A particle on a graph of six sites and eight bonds with two leads

A particle hops with amplitude −1 along the bonds 1–2, 1–3, 2–4, 2–5, 3–5, 3–6, 4–6, 5–6, and along semi-infinite chains: one at site 1 and one at site 4. The graph's sites have energies ε, and the chains' sites 0. Is the bottom of the spectrum, E₀, a bound state below the band edge −2?
  (a) ε = (0, 0, 0, 0, 0, 0)
  (b) ε = (0, 1, 0, 0, 0, 1)
  (c) ε = (1, 1, 2, 0, 0, 0)
  (d) ε = (0, 0, 1, 0, 0, 1)

Bounds are rounded outwards (lower ones down, upper ones up). Percentages come from the rounded numbers as printed.

(a) No hopping is positive, so for any positive ψ, H minus the ratios Hψ/ψ is a sum of squares. The least ratio is therefore a lower bound, even if ψ is not normalizable. Let ψ change by a factor x with each step out along a chain, where the ratio is then −x − 1/x. With x = 5/12 and ψ = (23, 27, 29, 23, 30, 29), Hψ on the graph is
  −27 − 29 − 115/12 = −787/12, −23 − 23 − 30 = −76, −23 − 30 − 29 = −82, −27 − 29 − 115/12 = −787/12, −27 − 29 − 29 = −85, −29 − 23 − 30 = −82
The least ratio is −787/276 there and −169/60 outside, so E₀ ≥ −787/276 ≥ −2.8515.

For an upper bound, take x = 2/5 and ψ = (6, 7, 8, 6, 8, 8). A chain at site i has the amplitudes ψᵢx, ψᵢx², …, which add ψᵢ²x²/(1 − x²) to the squared norm and −2ψᵢ²x/(1 − x²) to the energy. Over the chains Σψᵢ² = 72, so ⟨H⟩ = [−2(42 + 48 + 42 + 56 + 64 + 64 + 48 + 64) − 72·(20/21)]/[313 + 72·(4/21)] = −6472/2287 ≤ −2.8299. As that is below −2, the particle binds.

Hence −2.8515 ≤ E₀ ≤ −2.8299, a gap of 2.6% of the trial state's binding energy (2.8299 − 2 = 0.8299). Numerically (uncertified) E₀ ≈ −2.8317, so the lower bound has 92% of the slack.

(b) With x = 1/2 and ψ = (20, 17, 24, 17, 23, 18), Hψ is
  −17 − 24 − 10 = −51, 17 − 20 − 17 − 23 = −43, −20 − 23 − 18 = −61, −17 − 18 − 17/2 = −87/2, −17 − 24 − 18 = −59, 18 − 24 − 17 − 23 = −46
The least ratio is −59/23 there and −5/2 outside, so E₀ ≥ −59/23 ≥ −2.5653.

For an upper bound, take x = 1/2 and ψ = (7, 6, 8, 6, 8, 6). Over the chains Σψᵢ² = 85, so ⟨H⟩ = [−2(42 + 56 + 36 + 48 + 64 + 48 + 36 + 48) + 36 + 36 − 85·(4/3)]/[285 + 85·(1/3)] = −598/235 ≤ −2.5446. As that is below −2, the particle binds.

Hence −2.5653 ≤ E₀ ≤ −2.5446, a gap of 3.8% of the trial state's binding energy (2.5446 − 2 = 0.5446). Numerically E₀ ≈ −2.5465, so the lower bound has 91% of the slack.

(c) With x = 5/9 and ψ = (12, 19, 15, 26, 26, 28), Hψ is
  12 − 19 − 15 − 20/3 = −86/3, 19 − 12 − 26 − 26 = −45, 30 − 12 − 26 − 28 = −36, −19 − 28 − 130/9 = −553/9, −19 − 15 − 28 = −62, −15 − 26 − 26 = −67
The least ratio is −12/5 there and −106/45 outside, so E₀ ≥ −12/5 = −2.4.

For an upper bound, take x = 1/2 and ψ = (3, 5, 4, 7, 7, 8). Over the chains Σψᵢ² = 58, so ⟨H⟩ = [−2(15 + 12 + 35 + 35 + 28 + 32 + 56 + 56) + 9 + 25 + 32 − 58·(4/3)]/[212 + 58·(1/3)] = −824/347 ≤ −2.3746. As that is below −2, the particle binds.

Hence −2.4 ≤ E₀ ≤ −2.3746, a gap of 6.8% of the trial state's binding energy (2.3746 − 2 = 0.3746). Numerically E₀ ≈ −2.3785, so the lower bound has 85% of the slack.

(d) With x = 1/2 and ψ = (13, 16, 11, 13, 15, 11), Hψ is
  −16 − 11 − 13/2 = −67/2, −13 − 13 − 15 = −41, 11 − 13 − 15 − 11 = −28, −16 − 11 − 13/2 = −67/2, −16 − 11 − 11 = −38, 11 − 11 − 13 − 15 = −28
The least ratio is −67/26 there and −5/2 outside, so E₀ ≥ −67/26 ≥ −2.5770.

For an upper bound, take x = 1/2 and ψ = (7, 9, 6, 7, 8, 6). Over the chains Σψᵢ² = 98, so ⟨H⟩ = [−2(63 + 42 + 63 + 72 + 48 + 36 + 42 + 48) + 36 + 36 − 98·(4/3)]/[315 + 98·(1/3)] = −380/149 ≤ −2.5503. As that is below −2, the particle binds.

Hence −2.5770 ≤ E₀ ≤ −2.5503, a gap of 4.9% of the trial state's binding energy (2.5503 − 2 = 0.5503). Numerically E₀ ≈ −2.5518, so the lower bound has 94% of the slack.